Weighted cluster bounds for the extended Hubbard model of poly(m-phenylene)

An infinite chain of C6H4 units is modelled by one π orbital on each of the sites A, B, C, D, E, F (carbon). Each cell's bonds, with the far end's cell offset in brackets, are of four types:
  α: A–B, B–C, with t = 2.4
  β: A–F, C–D, with t = 2.4
  γ: D–E, E–F, with t = 2.4
  δ: C–A(1), with t = 2.2
Coordination numbers are 3 for A and C, and 2 for B, D, E and F.

  H = Σ_bonds [−t T_ij + V q_i q_j] + Σ_sites (U/2) q_i²,

with T_ij = Σ_σ (c†_iσ c_jσ + h.c.) and q_i = n_i − 1. Here V = 4 and U = 10. Energies are in eV. There is n = 1 electron per site, and e is the ground-state energy per site. How well do clusters of 2 to 8 sites bound e from below?

Bounds are rounded outwards (lower ones down, upper ones up), and levels are rounded down unless marked “about”; a tiny safety margin can shift even round values. Unless stated otherwise, gaps and percentages come from the printed numbers.

Single bonds. Sharing each site's terms equally among its bonds writes H as a sum of two-site operators h.
  α, 2 per cell (1 = A, 2 = B): h = −2.4 T_12 + 4 q_1 q_2 + (5/3) q_1² + 2.5 q_2². With N = 0 to 4 electrons the lowest levels are 49/6, −0.3526, −4.7174, −0.3526 and 49/6.
  β, 2 per cell (1 = A, 2 = F): the same h as α.
  γ, 2 per cell (1 = D, 2 = E): h = −2.4 T_12 + 4 q_1 q_2 + 2.5(q_1² + q_2²). The levels are 9, 0.1, 0.5 − 0.1√2329 ≥ −4.3260, 0.1 and 9.
  δ, 1 per cell (1 = C, 2 = A): h = −2.2 T_12 + 4 q_1 q_2 + (5/3)(q_1² + q_2²). The levels are 22/3, −8/15, −4.7460, −8/15 and 22/3.
The minima add, so e ≥ [2 × (−4.7174) + 2 × (−4.7174) + 2 × (−4.326) − 4.746]/6 ≥ −5.3780.

Upper bounds come from trial states. Uncorrelated sites, filled at random so as to minimize just the on-site terms, have energy 0. A Hartree–Fock state in a doubled cell (local spins up to 0.27, hardly any net spin) gives e ≤ −1.7443. Matrix-product states of bond dimension 16, 40 and 100 give e ≤ −1.9936, −2.0429 and −2.0470. A gap is the distance from a lower bound to −2.0470, relative to the energy 2.0470 gained over the uncorrelated sites.

Anderson's clusters. Averaging a ground state over the lattice's symmetries keeps its energy and gives equivalent terms equal means. The equivalent sites are A ~ C and D ~ F. So if a cluster operator h has the same total coefficient, for each type of term, as one cell of H, then 6e = ⟨h⟩, which is at least the lowest level λ of h over all sectors of particle number and Sᶻ. Particle–hole symmetry makes a chemical potential unnecessary. A cluster's means refer to the lowest state of h, or to a mixture if there are several. Several clusters (I, II, …) may share h, and then their λ add. In equal sharing, each of them counts once for every symmetric copy that it has per cell. The table gives the lower bound on e when each total is shared equally, and when the shares are optimized. Sites are named by position, so B1 is site B of cell 1.
row | sites | shape | bonds | largest sector | equal weights | optimized | gap | seconds
(a) | A0 B0 F0; D0 E0 F0; C0 D0 A1 | path; path; path | 1α 1β; 2γ; 1β 1δ | 9 | −3.3593 | −3.1755 | 55% | 0.1
(b) | A0 E0 F0; B0 C0 A1; D0 E0 F0 | path; path; path | 1β 1γ; 1α 1δ; 2γ | 9 | −3.6962 | −3.1171 | 52% | 0.2
(c) | B0 C0 D0 A1; A0 D0 E0 F0; A0 B0 C0 D0 | star; path; path | 1α 1β 1δ; 1β 2γ; 2α 1β | 36 | −2.9899 | −2.4106 | 18% | 0.4
(d) | B0 C0 D0 E0 A1; A0 B0 D0 E0 F0; A0 B0 C0 D0 E0 | tree; path; path | 1α 1β 1γ 1δ; 1α 1β 2γ; 2α 1β 1γ | 100 | −2.8278 | −2.3228 | 13% | 0.8
(e) | B0 C0 D0 E0 A1; A0 C0 D0 E0 F0; A0 B0 C0 D0 A1 | tree; path; tree | 1α 1β 1γ 1δ; 2β 2γ; 2α 1β 1δ | 100 | −2.8547 | −2.2769 | 11% | 0.9
(f) | B0 C0 D0 E0 F0 A1; A0 B0 C0 D0 E0 F0 | tree; 6-ring | 1α 1β 2γ 1δ; 2α 2β 2γ | 400 | −2.5257 | −2.1982 | 7.4% | 1
(g) | A0 B0 C0 D0 E0 F0 A1 | 6-ring, one dangling site | 2α 2β 2γ 1δ | 1225 | −2.3185 | −2.1229 | 3.7% | 1
(h) | C0 A1 B1 C1 D1 E1 F1 A2 | 6-ring, two dangling sites | 2α 2β 2γ 2δ | 4900 | −2.3369 | −2.0656 | 0.91% | 7
With equal weights (h) loses to some smaller cluster. Optimized, (e) with 5 sites beats every equal-weight row.

Number the sites as listed, from 1. Row (a) has bonds α 12, β 13 in I, γ 12 23 in II and β 12, δ 13 in III. Its optimized weights round to
  h on I = −4.8 T_12 − 3.04 T_13 + 5.21 q_1² + 5 q_2² + 0.43 q_3² + 8 q_1 q_2 + 3.76 q_1 q_3.
  h on II = −4.8(T_12 + T_23)/2 + 7.24(q_1² + q_3²)/2 + 5 q_2² + 8(q_1 q_2 + q_2 q_3)/2.
  h on III = −1.76 T_12 − 2.2 T_13 + 4.92 q_1² − 0.13 q_3² + 2.33 q_2² + 4.24 q_1 q_2 + 4 q_1 q_3.
With 0, 1, 2, … electrons the lowest levels are about 22.40, 1.82, −9.944, −9.943, −9.944, 1.82, 22.40 on I; 20.24, 5.60, −2.29, −4.339, −2.29, 5.60, 20.24 on II; 15.36, 1.31, −4.769, −4.770, −4.769, 1.31, 15.36 on III. The proved minima give e ≥ [−9.9441 − 4.3393 − 4.7704]/6 ≥ −3.1757. A separate certificate, not shown, has less rounded coefficients, and its own minima over all particle numbers give −3.1755.

Row (b) has bonds β 13, γ 23 in I, α 12, δ 23 in II and γ 12 23 in III. Its optimized weights round to
  h on I = −4.8 T_13 − 4.8 T_23 + 0.36 q_1² + 10 q_3² + 5 q_2² + 8 q_1 q_3 + 8 q_2 q_3.
  h on II = −4.8 T_12 − 2.2 T_23 + 9.25 q_2² + 0.39 q_3² + 5 q_1² + 8 q_1 q_2 + 4 q_2 q_3.
  h on III = 0, so it is unused.
The levels are about 31.36, 2.75, −10.81, −11.073, −10.81, 2.75, 31.36 on I; 26.64, 2.98, −7.629, −7.630, −7.629, 2.98, 26.64 on II; 0.000, 0.000, 0.000, 0.000, 0.000, 0.000, 0.000 on III. The proved minima give e ≥ [−11.0730 − 7.6299 − 0.0001]/6 ≥ −3.1172. A separate certificate with less rounded coefficients gives −3.1171.

Row (f) has bonds α 12, β 23, γ 34 45, δ 26 in I and α 12 23, β 16 34, γ 45 56 in II. Its optimized weights round to
  h on I = −3.28 T_12 − 4.46 T_23 − 2.93 T_34 − 1.84 T_45 − 2.2 T_26 + 8.72 q_2² + 0.43 q_6² + 2 q_1² + 9.34 q_3² + 0.07 q_5² + 5.01 q_4² + 4.88 q_1 q_2 + 7.59 q_2 q_3 + 6.43 q_3 q_4 + 1.3 q_4 q_5 + 4 q_2 q_6.
  h on II = −1.52(T_12 + T_23)/2 − 0.34(T_16 + T_34)/2 − 0.03(T_45 + T_56)/2 + 0.85(q_1² + q_3²)/2 + 3 q_2² + 0.59(q_4² + q_6²)/2 − 0.01 q_5² + 3.12(q_1 q_2 + q_2 q_3)/2 + 0.41(q_1 q_6 + q_3 q_4)/2 + 0.27(q_4 q_5 + q_5 q_6)/2.
The levels are about 49.77, 20.33, 1.41, −7.24, −11.614, −11.615, −11.615, −11.615, −11.614, −7.24, 1.41, 20.33, 49.77 on I; 8.23, 1.83, −0.15, −0.81, −1.36, −1.571, −1.574, −1.571, −1.36, −0.81, −0.15, 1.83, 8.23 on II. The proved minima give e ≥ [−11.6153 − 1.5739]/6 = −2.1982.

Row (g) has bonds α 12 23, β 16 34, γ 45 56, δ 37. In its certificate, h is the sum over rows of the coefficient times the average of the operators.
operators | equal share | mean at equal shares (uncertified) | optimized coefficient, rounded
T_ij on α bonds, total −4.8:
  T_12 | 1/2 | 1.31 | −0.93
  T_23 | 1/2 | 1.03 | −3.87
T_ij on β bonds, total −4.8:
  T_16 | 1/2 | 1.20 | −0.56
  T_34 | 1/2 | 1.03 | −4.24
T_ij on γ bonds, total −4.8:
  T_45 | 1/2 | 1.27 | −2.79
  T_56 | 1/2 | 1.16 | −2.01
q_i² on A and C, total 10:
  q_1² | 1/3 | 0.41 | 0.79
  q_3² | 1/3 | 0.45 | 8.87
  q_7² | 1/3 | 0.19 | 0.34
q_i² on D and F, total 10:
  q_4² | 1/2 | 0.35 | 7.61
  q_6² | 1/2 | 0.36 | 2.39
q_i q_j on α bonds, total 8:
  q_1 q_2 | 1/2 | −0.23 | 2.42
  q_2 q_3 | 1/2 | −0.18 | 5.58
q_i q_j on β bonds, total 8:
  q_1 q_6 | 1/2 | −0.21 | 1.35
  q_3 q_4 | 1/2 | −0.18 | 6.65
q_i q_j on γ bonds, total 8:
  q_4 q_5 | 1/2 | −0.20 | 5.39
  q_5 q_6 | 1/2 | −0.18 | 2.61
The terms that leave no choice add −2.2 T_37 + 5 q_2² + 5 q_5² + 4 q_3 q_7.
The levels are about 58.00, 29.56, 11.23, 0.12, −7.11, −10.82, −12.736, −12.737, −12.736, −10.82, −7.11, 0.12, 11.23, 29.56, 58.00. The proved minimum gives e ≥ −12.7375/6 ≥ −2.1230. A separate certificate with less rounded coefficients gives −2.1229. Equal weights let ⟨T_12⟩ exceed ⟨T_23⟩ by 0.28, and the optimum brings both to about 1.22.

Reweighting (g) gains 0.1956, or 72% of its gap at equal weights. By the unrounded bounds of separate runs, reweighting only q_i² gives 44% of that gain, only T_ij gives 15% and only q_i q_j gives 4%. Reweighting all but q_i² gives 16%, all but T_ij gives 68% and all but q_i q_j gives 90%.

The gap 0.0759 of (g) splits among the terms of H by the difference of their uncertified means:
term | coefficient per site | mean in the bound | in the best trial state | part of the gap
T_ij on α bonds | −0.8 | 1.2189 | 1.1765 | 0.0339
T_ij on β bonds | −0.8 | 1.0534 | 1.1591 | −0.0846
T_ij on γ bonds | −0.8 | 1.2140 | 1.2176 | −0.0029
T_ij on δ bonds | −11/30 | 0.8235 | 0.5346 | 0.1059
q_i² on A and C | 5/3 | 0.4012 | 0.3851 | −0.0268
q_i² on B | 5/6 | 0.3735 | 0.3605 | −0.0108
q_i² on D and F | 5/3 | 0.3423 | 0.3556 | 0.0222
q_i² on E | 5/6 | 0.3550 | 0.3514 | −0.0030
q_i q_j on α bonds | 4/3 | −0.2148 | −0.1944 | 0.0272
q_i q_j on β bonds | 4/3 | −0.1752 | −0.1903 | −0.0201
q_i q_j on γ bonds | 4/3 | −0.1910 | −0.1932 | −0.0029
q_i q_j on δ bonds | 2/3 | −0.1551 | −0.0984 | 0.0378

Result: −2.0656 ≤ e ≤ −2.0470 eV, a gap of 0.91%. The lower bound comes from row (h), by a separate certificate that is not shown. The best mean-field energy found, −1.7443, is too high by 0.3027 to 0.3213.